A lower bound from overlapping impurity models for a C₁₃H₁₃ anion with one hexagon in the Hubbard model

The neutral parent is C₁₃H₁₃, with the SMILES [CH2]C1=CC(=CC=C)C(=C)C(C=C)=C1. Its 13 carbons, numbered in that order, have one π orbital each, and the 13 bonds are 1–2–…–7, 8–9, 10–11–12, 2–13, 4–8, 8–10 and 10–13. The Hamiltonian is H = −t Σ hᵢⱼ + U Σ nᵢ↑nᵢ↓, where hᵢⱼ = Σσ (c†ᵢσ cⱼσ + h.c.) hops along a bond. Here t = 1 and U = 1.5, so energies are in units of t.

We bound E₀, the lowest energy of this finite lattice model with 14 π electrons, by writing H as small impurity models plus free electrons.

Bounds are rounded outwards (lower ones down, upper ones up). Gaps and their percentages come from the printed numbers.

The Hückel levels are ±2.345, ±1.691, ±1.570, ±1.208, ±0.773, ±0.344 and 0, so 14 free electrons close a shell below a gap of 0.344. The best determinant found, which breaks spin symmetry with |n↑ − n↓| up to 0.52, gives −10.184 and a matrix-product state of bond dimension 320 gives E₀ ≤ −10.748. The difference, 0.564, serves as the correlation energy.

Let P be the spin-summed density matrix of free electrons at a temperature τ. For τ = 0.3, the best of seven tried for single atoms, the chemical potential is 0.19 and the occupations, each rounded from its full value, are over 1.99 (×2), 1.99, 1.98, 1.92, 1.71, 1.30, 0.75, 0.25, 0.06, 0.02, 0.01 and under 0.01. In P, atom i is tied to just one other orbital, its bath fᵢ ∝ Σ Pᵢⱼcⱼ over j ≠ i. Since 1.5n↑n↓ = 0.75(n − 1)² + 0.75(n − 1), we take from H, for each atom, the two-orbital piece 0.75(nᵢ − 1)² − vΣσ(c†ᵢσfᵢσ + h.c.) + a(nᵢ − 1) + b(Σσ f†ᵢσfᵢσ − 1), with fᵢ normalized. What remains has no interaction, and the lowest energies of all the parts add up to a lower bound, although the fᵢ overlap. A piece's lowest energy is taken over all electron numbers. Below, fᵢ is row i of 100P, rounded and without its smallest entries; v, a and b are tuned; and the slack is the piece's mean in the trial state less its bound.

atom | fᵢ ∝ | v | a | b | energy ≥ | slack
1 | 62c₂ − 11c₄ − 11c₁₀ + 10c₉ − 8c₃ − 7c₁₃ + 5c₁₂ + 3c₅ + 3c₆ + 3c₈ | 0.17 | −0.42 | −0.09 | −0.1502 | 0.086
2 | 62c₁ + 52c₃ + 51c₁₃ − 12c₈ − 8c₅ − 6c₁₁ + 3c₇ + 3c₉ | 0.6 | −0.41 | −0.31 | −0.8844 | 0.038
3 | 59c₄ + 52c₂ − 17c₁₀ − 12c₆ − 11c₉ − 8c₁ − 7c₅ + 7c₁₂ + 6c₇ | 0.28 | −0.37 | −0.11 | −0.3136 | 0.071
4 | 59c₃ + 54c₅ + 44c₈ − 16c₇ − 16c₁₃ − 11c₁ − 5c₉ − 3c₁₁ | 0.55 | −0.3 | −0.17 | −0.7909 | 0.040
5 | 58c₆ + 54c₄ − 14c₉ − 10c₇ − 8c₂ − 7c₃ − 4c₁₀ + 3c₁ + 3c₁₃ | 0.24 | −0.41 | −0.11 | −0.2525 | 0.083
6 | 74c₇ + 58c₅ − 12c₃ − 8c₈ + 5c₁₃ + 3c₁ | 0.69 | −0.48 | −0.34 | −1.0591 | 0.025
7 | 74c₆ − 16c₄ − 10c₅ + 6c₃ + 6c₉ + 3c₂ − 3c₁₃ | 0.2 | −0.38 | −0.11 | −0.1864 | 0.069
8 | 69c₉ + 45c₁₀ + 44c₄ − 12c₂ − 12c₁₂ − 8c₆ + 3c₁ | 0.61 | −0.37 | −0.29 | −0.9028 | 0.041
9 | 69c₈ − 14c₅ − 12c₁₁ − 12c₁₃ − 11c₃ + 10c₁ + 6c₇ − 6c₁₀ − 5c₄ + 5c₁₂ + 3c₂ | 0.22 | −0.4 | −0.13 | −0.2172 | 0.070
10 | 60c₁₃ + 48c₁₁ + 45c₈ − 17c₃ − 11c₁ − 6c₉ − 6c₁₂ − 4c₅ | 0.39 | −0.29 | −0.16 | −0.4944 | 0.067
11 | 79c₁₂ + 48c₁₀ − 12c₉ − 6c₂ − 4c₁₃ − 3c₄ | 0.56 | −0.29 | −0.22 | −0.8072 | 0.028
12 | 79c₁₁ − 19c₁₃ − 12c₈ + 7c₃ − 6c₁₀ + 5c₁ + 5c₉ | 0.28 | −0.35 | −0.19 | −0.3045 | 0.044
13 | 60c₁₀ + 51c₂ − 19c₁₂ − 16c₄ − 12c₉ − 7c₁ + 5c₆ − 4c₁₁ + 3c₅ − 3c₇ | 0.26 | −0.37 | −0.17 | −0.2745 | 0.093

The 13 pieces add up to at least −6.6377. H's one-body matrix less theirs has eigenvalues e = −0.823, −0.239, −0.040, 0.341, 0.450, 0.507, 0.512, 0.513, 0.592, 0.872, 1.228, 1.366 and 1.960, and the remainder is Σ e(n − 1) over those orbitals, plus (U/2)(14 − 13) = 0.75. With 14 electrons Σ e(n − 1) is at least −5.823, so E₀ ≥ 0.75 − 5.823 − 6.6377 = −11.7107. The 13 pieces' slacks add up to 0.755, which is 78% of the 0.9627 between this and the upper bound. The pieces take so much hopping that the gap at the Fermi level shrinks from 0.344 to almost nothing in the remainder.

With P unrounded, τ sets how far the baths reach. A piece can also be a bond with its baths (orthogonalized to it and each other), any one-body terms and tuned shares of U. Each bound is found and verified in about 0.3 s for atoms and 1.4 s for bonds, and gaps are shares of the correlation energy.

τ | neighbours' share of Σ Pᵢⱼ², i ≠ j | E₀ ≥ from 13 atoms | gap | E₀ ≥ from 13 bonds | gap
0.1 | 86% | −11.799 | 186% | −11.070 | 57%
0.2 | 90% | −11.743 | 176% | −11.101 | 63%
0.3 | 93% | −11.704 | 170% | −11.095 | 62%
0.5 | 96% | −11.733 | 175% | −11.096 | 62%
0.7 | 98% | −11.830 | 192% | −11.107 | 64%
1 | 99% | −11.950 | 213% | −11.132 | 68%
2 | 99.9% | −12.095 | 239% | −11.193 | 79%

Without baths, the bounds and gaps are −14.363 (641%) for atoms, −12.983 (396%) for bonds, −12.049 (231%) for triples and −11.383 (113%) for connected sets of four. At best, −11.070 ≤ E₀ ≤ −10.748. At other U, the best of those temperatures give:

U | best determinant | E₀ ≤ | τ | E₀ ≥ from atoms | gap | τ | E₀ ≥ from bonds | gap
0.5 | −13.959 | −14.025 | 0.1 | −14.214 | 286% | 0.1 | −14.081 | 85%
1 | −12.059 | −12.322 | 0.1 | −12.892 | 217% | 0.1 | −12.488 | 63%
2 | −8.403 | −9.294 | 0.5 | −10.571 | 143% | 0.7 | −9.772 | 54%
4 | −2.860 | −4.505 | 1 | −6.677 | 132% | 1 | −5.382 | 53%
8 | 3.758 | 2.139 | 2 | −0.811 | 182% | 2 | 0.785 | 84%